The order of levels in a quadratic potential with a 1/r⁴ core in two dimensions

(a) A particle in two dimensions has H = −∇² + V with V = r²/2 + 2/r⁴ (ħ²/2m = 1). Let E(n, ℓ) be the level with n radial nodes and angular momentum ℓ ≥ 0. Place E(1, 0) among the nodeless levels E(0, ℓ).
(b) Place E(1, 2) among the nodeless levels E(0, ℓ). The rest is as in (a).

Bounds are rounded outwards (lower ones down, upper ones up). Percentages come from the rounded numbers as printed.

(a) Sector ℓ = 0. Here ∇²ψ = ψ″ + ψ′/r, with weight r. The isotonic potential V₀ = 49r²/100 + 49/(25r²) has levels eₙ = (7/10)(4n + 24/5). Since
  r⁴(V − V₀ + 23/50) = r⁶/100 + 23r⁴/50 − 49r²/25 + 2 = (r² − 2)²(r²/100 + 1/2) ≥ 0
min–max gives E(1, 0) ≥ 154/25 − 23/50 = 57/10.

Take φ = r⁵ e^(−3r) and the orthogonal χ = (r − 2)φ. Matrix elements are taken as (g, Hh) = ∫(g′h′ + Vgh). Averaging over the normalized φ², ⟨rⁿ⁺¹⟩/⟨rⁿ⟩ = (n + 12)/6, so ⟨1/r⁴⟩ = 9/55, ⟨1/r³⟩ = 12/55, ⟨1/r²⟩ = 18/55, ⟨1/r⟩ = 6/11, ⟨r⟩ = 2, ⟨r²⟩ = 13/3, ⟨r³⟩ = 91/9 and ⟨r⁴⟩ = 455/18. Then
  (φ, Hφ) = ⟨r²/2 + 9 − 30/r + 25/r² + 2/r⁴⟩ = 13/6 + 9 − 180/11 + 90/11 + 18/55 = 1093/330
  (φ, Hχ) = ⟨r³/2 − r² + 9r − 51 + 90/r − 50/r² + 2/r³ − 4/r⁴⟩ = 91/18 − 13/3 + 18 − 51 + 540/11 − 180/11 + 24/55 − 36/55 = 229/990
  (χ, Hχ) = ⟨r⁴/2 − 2r³ + 11r² − 72r + 204 − 240/r + 102/r² − 8/r³ + 8/r⁴⟩ = 455/36 − 182/9 + 143/3 − 144 + 204 − 1440/11 + 1836/55 − 96/55 + 72/55 = 1399/660
  ‖χ‖² = ⟨r² − 4r + 4⟩ = 13/3 − 8 + 4 = 1/3
The Ritz values solve (E − 1093/330)(E − 1399/220) = 52441/326700, so E(0, 0) ≤ 6383/1320 − √((2011/1320)² + 52441/326700) < 3.27 and E(1, 0) ≤ 6383/1320 + √((2011/1320)² + 52441/326700) < 6.42.

Sector ℓ = 2, where ψ = r²f(r) times a harmonic and the weight is r⁵. Take f = φ = r^(1/3) e^(−r²/3), so that f′/φ = 1/(3r) − 2r/3. Averaging over the normalized φ², ⟨rⁿ⁺²⟩/⟨rⁿ⟩ = (3n + 20)/4, so ⟨1/r⁴⟩ = 1/7, ⟨1/r²⟩ = 2/7 and ⟨r²⟩ = 5. Then
  kinetic = ⟨4r²/9 − 4/9 + 1/(9r²)⟩ = 20/9 − 4/9 + 2/63 = 38/21
  potential = ⟨r²/2 + 2/r⁴⟩ = 5/2 + 2/7 = 39/14
and E(0, 2) ≤ 38/21 + 39/14 = 193/42 < 4.60.

Sector ℓ = 4, where ψ = r⁴f(r) times a harmonic and the weight is r⁹. Here H ≥ inf U with U = V + div W − W² and div W = W′ + 9W/r. For W = 7r/10,
  div W = 7 and W² = 49r²/100
  U = r²/100 + 7 + 2/r⁴
  r⁴(U − 711/100) = r⁶/100 − 11r⁴/100 + 2 = (r² − 22/3)²(r²/100 + 11/300) + 19/675 ≥ 0
so E(0, 4) ≥ 711/100 = 7.11.

So E(0, 2) < E(1, 0) < E(0, 4), with 5.70 ≤ E(1, 0) ≤ 6.42, a width of 23% of its numerical height above E(0, 0). These bounds don't place E(0, 3). Numerically (uncertified), E(1, 0) ≈ 6.348, E(0, 0) ≈ 3.236, E(0, 2) ≈ 4.564, E(0, 3) ≈ 5.805 and E(0, 4) ≈ 7.151.

(b) Sector ℓ = 2. Writing ψ = r²e^(2iθ)f(r) makes f a radial function in 6 dimensions, with ∇²f = f″ + 5f′/r and weight r⁵. Let ξ = P exp(−∫W dr) have one node. States that vanish at ξ's node form a subspace of codimension one, on which Barta's argument works on each side, so E(1, 2) ≥ inf U with U = Hξ/ξ = V + div W − W² + (2WP′ − ∇²P)/P and div W = W′ + 5W/r. W is chosen to cancel the pole, and primes mean d/dr. Take P = r² − 23/5 and W = 7r/10 − 11/(50r). Then
  2WP′ − ∇²P = 14r²/5 − 322/25 = (14/5)(r² − 23/5)
  V + div W − W² = r²/100 + 1127/250 − 2321/(2500r²) + 2/r⁴
  U = r²/100 + 1827/250 − 2321/(2500r²) + 2/r⁴
  r⁴(U − 36/5) = r⁶/100 + 27r⁴/250 − 2321r²/2500 + 2 = (1/100)r²(r² − 4)² + (47/250)(r² − 3)² + 99r²/2500 + 77/250 ≥ 0
so E(1, 2) ≥ 36/5 = 7.2.

Take φ = r^(3/4) e^(−3r²/8) and the orthogonal χ = (r² − 5)φ. Averaging over the normalized φ², ⟨rⁿ⁺²⟩/⟨rⁿ⟩ = (2n + 15)/3, so ⟨1/r⁴⟩ = 9/77, ⟨1/r²⟩ = 3/11, ⟨r²⟩ = 5, ⟨r⁴⟩ = 95/3 and ⟨r⁶⟩ = 2185/9. Then
  (φ, Hφ) = ⟨17r²/16 − 9/8 + 9/(16r²) + 2/r⁴⟩ = 85/16 − 9/8 + 27/176 + 18/77 = 1409/308
  (φ, Hχ) = ⟨17r⁴/16 − 127r²/16 + 123/16 − 13/(16r²) − 10/r⁴⟩ = 1615/48 − 635/16 + 123/16 − 39/176 − 90/77 = 59/231
  (χ, Hχ) = ⟨17r⁶/16 − 59r⁴/4 + 483r²/8 − 187/4 − 95/(16r²) + 50/r⁴⟩ = 37145/144 − 5605/12 + 2415/8 − 187/4 − 285/176 + 450/77 = 34801/693
  ‖χ‖² = ⟨r⁴ − 10r² + 25⟩ = 95/3 − 50 + 25 = 20/3
The Ritz values solve (E − 1409/308)(E − 34801/4620) = 3481/355740, so E(0, 2) ≤ 6992/1155 − √((6833/4620)² + 3481/355740) < 4.572 and E(1, 2) ≤ 6992/1155 + √((6833/4620)² + 3481/355740) < 7.536.

Sector ℓ = 4, where ψ = r⁴f(r) times a harmonic and the weight is r⁹. Take f = φ = e^(−r²/3), so that f′/φ = −2r/3. Averaging over the normalized φ², ⟨rⁿ⁺²⟩/⟨rⁿ⟩ = 3(n + 10)/4, so ⟨1/r⁴⟩ = 1/27 and ⟨r²⟩ = 15/2. Then
  kinetic = ⟨4r²/9⟩ = 10/3
  potential = ⟨r²/2 + 2/r⁴⟩ = 15/4 + 2/27 = 413/108
and E(0, 4) ≤ 10/3 + 413/108 = 773/108 < 7.158.

Sector ℓ = 5, where ψ = r⁵f(r) times a harmonic and the weight is r¹¹. Here H ≥ inf U with U = V + div W − W² and div W = W′ + 11W/r. For W = 7r/10,
  div W = 42/5 and W² = 49r²/100
  U = r²/100 + 42/5 + 2/r⁴
  r⁴(U − 17/2) = r⁶/100 − r⁴/10 + 2 = (r² − 7)²(r²/100 + 1/25) + 7r²/100 + 1/25 ≥ 0
so E(0, 5) ≥ 17/2 = 8.5.

So E(0, 4) < E(1, 2) < E(0, 5), with 7.200 ≤ E(1, 2) ≤ 7.536, a width of 11% of its numerical height above E(0, 2). Numerically (uncertified), E(1, 2) ≈ 7.5194, E(0, 2) ≈ 4.5644, E(0, 4) ≈ 7.1509 and E(0, 5) ≈ 8.5343.